How much frustration a ferromagnet on the ruby lattice with the short diagonals of its hexagons survives, J = (−0.5, −1, J₃)

Spins 1/2 sit on the infinite ruby lattice with the short diagonals of its hexagons. Its 2D cell has six sites (A1 to A6), and A2(1,0) is A2 shifted by (1,0) cells. Each cell's 18 bonds form three symmetry classes:
class 1, J₁ = −0.5: A1–A2(1,0), A1–A4(1,−1), A2–A4(0,−1), A3–A5(0,−1), A3–A6(1,−1), A5–A6(1,0) (making triangles)
class 2, J₂ = −1: A1–A3, A1–A5, A2–A3, A2–A6, A4–A5, A4–A6 (making hexagons)
class 3, J₃ > 0: A1–A2, A1–A4, A2–A4, A3–A5, A3–A6, A5–A6 (short diagonals, making triangles)
H = Σ J Sᵢ·Sⱼ counts each bond once, with ħ = 1. Bound J₃*, the largest J₃ at which the fully polarized state is a ground state.

Bounds are rounded outwards (lower ones down, upper ones up). Gaps and percentages come from the printed bounds.

Let p₁, p₂, p₃ average the singlet projector Π = 1/4 − S·S by class. A cell's energy exceeds the polarized state's by 3p₁ + 6p₂ − 6J₃p₃. Three spins obey aΠ₁₂ + bΠ₂₃ ≥ Π₁₃/(1/a + 1/b) for a, b > 0, like conductances in series. The path A1–A3–A2 spans a class-3 bond. Sharing each ferromagnetic coupling among that path's symmetry copies gives 1/2 to each of its two class-2 bonds. So J₃* ≥ 1/(2 × 2) = 1/4.

To test magnons of long wavelength, tilt the spins by small angles proportional to u = 0, −1, −1, 1, 1, 0 on A1, A2, A3, A4, A5, A6, growing by 1 and 2 per cell along the axes. A bond's Π is then proportional to (Δu)², and by class Σ(Δu)² is 0, 4 × 1² = 4 and 4 × 1² + 2 × 2² = 12. So J₃* ≤ 4/12 = 1/3 < 0.334.

Each of these optimized states lies below the polarized one for J₃ over its entry, by interval arithmetic.
state | J₃* ≤
24 unentangled spins, repeated by (2,0) (0,2), with p₃ = 0.37 | 0.376
two 12-site clusters, repeated by (2,0) (0,2), with p₃ = 0.42 | 0.338
two 12-site clusters joined by eight 3-site gates, repeated by (2,0) (0,2), with p₃ = 0.42 | 0.338
A search for compact bound states of two, three or four magnons found none that beats one magnon.

Spread the coefficients of 3p₁ + 6p₂ − 6J₃p₃ over a cluster to make an operator W, perhaps with added terms whose weights cancel over equivalent places. If W ≥ 0, then summing its symmetry copies shows that no state lies below the polarized one, so J₃* ≥ J₃. Here are six of 50 clusters tried with tuned weights, each the best trade-off of bound and simplicity in its size range, except IV, picked as a weaker contrast:
I, A1 with four of its six neighbours and two further sites: A1, A3, A5, A2, A4, A6(1,0), A6(1,−1)
II, a class-1 triangle with six of its twelve neighbours: A1, A2(1,0), A4(1,−1), A3, A5, A3(1,0), A6(1,0), A5(1,−1), A6(1,−1)
III, A1 with its six neighbours and four further sites: A1, A2(1,0), A4(1,−1), A3, A5, A2, A4, A6(1,0), A6(1,−1), A3(1,0), A5(1,−1)
IV, a class-3 triangle with its nine neighbours: A1, A2, A4, A3, A5, A6, A1(−1,0), A2(1,0), A2(0,1), A4(0,−1), A1(−1,1), A4(1,−1)
V, a class-1 triangle with ten of its twelve neighbours: A1, A2(1,0), A4(1,−1), A3(1,0), A6(1,0), A5, A5(1,−1), A3, A6(1,−1), A2, A2(1,−1), A4, A1(1,−1)
VI, A1 with its six neighbours and seven further sites: A1, A3, A5, A6, A2, A4, A2(1,0), A4(1,−1), A6(1,0), A6(1,−1), A3(1,0), A5(1,−1), A3(0,1), A5(0,−1)
The table has the best J₃ at which a search by Newton's method certified each, to 0.001, with the number of free weights in brackets.
cluster | sites | equal weights | tuned weights | added pair terms | added four-site terms | gap relative to 0.334 | seconds
I | 7 | 0.139 | 0.262 (3) | none free | 0.267 (4) | 20% | 0.2
II | 9 | 0.272 | 0.272 (1) | none free | none free | 19% | 0.3
III | 11 | 0.123 | 0.282 (9) | 0.288 (18) | not run | 14% | 3
IV | 12 | 0.273 | 0.275 (2) | none free | not run | 18% | 1
V | 13 | 0.135 | 0.289 (11) | 0.295 (28) | not run | 12% | 15
VI | 14 | 0.235 | 0.288 (13) | 0.296 (33) | not run | 11% | 28

At J₃ = 0.28, number the sites of III from 1 to 11 and share out these weights evenly:
Π, class 1, total 3: 1.43 over 1–2, 1–3; 0.08 over 2–3; 1.09 over 4–9, 5–8; 0.4 over 10–11
Π, class 2, total 6: 3.17 over 1–4, 1–5; 0.76 over 2–8, 3–9; 0.84 over 2–10, 3–11; 1.23 over 4–6, 5–7
Π, class 3, total −1.68: −0.67 over 1–6, 1–7; −0.62 over 4–5; 0.1 over 6–7; −0.49 over 8–10, 9–11
Interval Cholesky factorization proves W ≥ 0.0023 outside the polarized multiplet, where it vanishes, so J₃* ≥ 0.28. The table's 0.282 comes from a separate certificate at that J₃, with the weights tuned to seven decimals.

The best lower bound is the table's entry for VI with added pair terms, whose certificate isn't printed. So 0.296 ≤ J₃* ≤ 0.334. Cluster VI closes 55% of the distance from 0.25 to 0.334. No state tried beats the single magnon's 0.334, but the bounds leave room for one.